An organic radical with 9 nuclei, in a field

An electron spin 1/2 has H = 100 Sᶻ + Σ A S·I (model values, MHz) with 2 × ¹⁴N (I = 1, A = 50), 2 × ²H (I = 1, A = −3), 2 × ¹³C (I = 1/2, A = −5) and 3 × ¹H (I = 1/2, A = −20). Bound the lowest energy E at M = Sᶻ + Σ Iᶻ = −3, 0 and 5.

Bounds are rounded outwards (lower ones down, upper ones up), and the pieces' minima and the coefficients in Hψ/ψ are rounded down. Gains and percentages come from the printed bounds.

A star of bonds has no sign problem, so by Perron–Frobenius each group's total spin K is maximal in the lowest state, K = (2, 2, 1, 3/2). Give each a piece A S·K + βSᶻ − μm, with m = Sᶻ + Kᶻ. These sum to H − μM if Σβ = 100 + 3μ, and then E ≥ μM + the sum of their minima. Their lower Breit–Rabi levels are −A/4 − μm − ½√(A²(K+½)² + 2Aβm + β²), or AK/2 ± β/2 − μm in the stretched states m = ±(K+½). With μ = 0, β = (100, 0, 0, 0) gives E ≥ −113.279 − 3.000 − 2.500 − 15.000 = −133.779 at every M.

Barta's bound is E ≥ min Hψ/ψ for any ψ > 0, with the off-diagonal elements made negative. View a group as 2K qubits with n up, and take ψ = Π zⁿ. To the diagonal energy, flip-flops add −Σ|A|z(2K − n)/2 with the electron up, and −Σ|A|n/(2z) with it down.

M = −3. The basis state Sᶻ = −1/2, Kᶻ = (2, −2, −1, −3/2) gives E ≤ −(100 + 50×2 + 3×2 + 5×1 + 20×3/2)/2 = −120.5. With μ = −15 the minima are:
  A = 50, β = 127, at m = 3/2: −12.5 + 22.5 − ½√(125² + 19050 + 127²) ≥ −102.699
  A = −3, β = −20, at m = −5/2 (stretched): −3 + 10 − 37.5 ≥ −30.500
  A = −5, β = −19, at m = −3/2 (stretched): −2.5 + 9.5 − 22.5 ≥ −15.500
  A = −20, β = −33, at m = −2 (stretched): −15 + 16.5 − 30 ≥ −28.500
So E ≥ −102.699 − 30.500 − 15.500 − 28.500 + 45 = −132.199. With z = (1.7, 0.036, 0.059, 0.76), Hψ/ψ is at least:
  electron up, Σn = 3: −172.811 + 67.5n₁ − 1.446n₂ − 2.353n₃ − 2.4n₄, least at (0, 0, 0, 3): −180.011
  electron down, Σn = 4: −20.5 − 39.706n₁ − 40.167n₂ − 39.873n₃ − 3.158n₄, least at (0, 4, 0, 0): −181.168
So E ≥ −181.168 by Barta. Diagonalizing 49 states certifies [−132.1235, −132.1234], with ⟨Kᶻ⟩ ≈ (1.92, −2.00, −1.00, −1.48).

M = 0. The basis state Sᶻ = −1/2, Kᶻ = (2, 1, −1, −3/2) gives E ≤ −(100 + 50×2 − 3×1 + 5×1 + 20×3/2)/2 = −116. With μ = 1.2 the minima are:
  A = 50, β = 82, at m = 3/2: −12.5 − 1.8 − ½√(125² + 12300 + 82²) ≥ −107.372
  A = −3, β = 10, at m = −1/2: 0.75 + 0.6 − ½√(7.5² + 30 + 10²) ≥ −5.474
  A = −5, β = 6, at m = −3/2 (stretched): −2.5 − 3 + 1.8 ≥ −3.700
  A = −20, β = 5.6, at m = −2 (stretched): −15 − 2.8 + 2.4 ≥ −15.400
So E ≥ −107.372 − 5.474 − 3.700 − 15.400 = −131.946. With z = (1.6, 1.6, 1.3, 1.1), Hψ/ψ is at least:
  electron up, Σn = 6: −188.6 + 65n₁ + 0.9n₂ + 0.75n₃ + n₄, least at (0, 4, 2, 0): −183.5
  electron down, Σn = 7: −20.5 − 40.625n₁ + 0.562n₂ + 0.576n₃ + 0.909n₄, least at (4, 3, 0, 0): −181.314
So E ≥ −183.5 by Barta. Diagonalizing 92 states certifies [−128.208, −128.207], with ⟨Kᶻ⟩ ≈ (1.91, 0.98, −0.98, −1.47).

M = 5. The basis state Sᶻ = −1/2, Kᶻ = (2, 2, 1, 1/2) gives E ≤ −(100 + 50×2 − 3×2 − 5×1 − 20×1/2)/2 = −89.5. With μ = 9 the minima are:
  A = 50, β = 50.2, at m = 3/2: −12.5 − 13.5 − ½√(125² + 7530 + 50.2²) ≥ −106.118
  A = −3, β = 14.2, at m = 3/2: 0.75 − 13.5 − ½√(7.5² − 127.8 + 14.2²) ≥ −18.453
  A = −5, β = 12.9, at m = 3/2 (stretched): −2.5 + 6.45 − 13.5 ≥ −9.550
  A = −20, β = 49.7, at m = 0: 5 − ½√(40² + 49.7²) ≥ −26.899
So E ≥ −106.118 − 18.453 − 9.550 − 26.899 + 45 = −116.02. With z = (3.07, 68.9, 41.7, 11.2), Hψ/ψ is at least:
  electron up, Σn = 11: −1244.4 + 101.75n₁ + 101.85n₂ + 101.75n₃ + 102n₄, least at (4, 4, 2, 1): −124.5
  electron down, Σn = 12: −20.5 − 33.144n₁ + 1.478n₂ + 2.44n₃ + 9.107n₄, least at (4, 4, 2, 2): −124.07
So E ≥ −124.5 by Barta. Diagonalizing 14 states certifies [−107.2427, −107.2426], with ⟨Kᶻ⟩ ≈ (1.86, 2.00, 1.00, 0.55).

Each bound's distance from the upper end of E's enclosure, relative to that end's gain below the basis state. The last two bounds optimize a log ψ that is quadratic in the n's:
M | gain | pieces | Barta | quadratic, lower | quadratic, upper
−3 | 11.6234 | 0.65% | 422% | −132.1271 (0.032%) | −132.1226 (<0.01%)
0 | 12.207 | 31% | 453% | −129.90 (14%) | −128.196 (0.090%)
5 | 17.7426 | 49% | 97.3% | −107.2427 (<0.01%) | −107.2426 (<0.01%)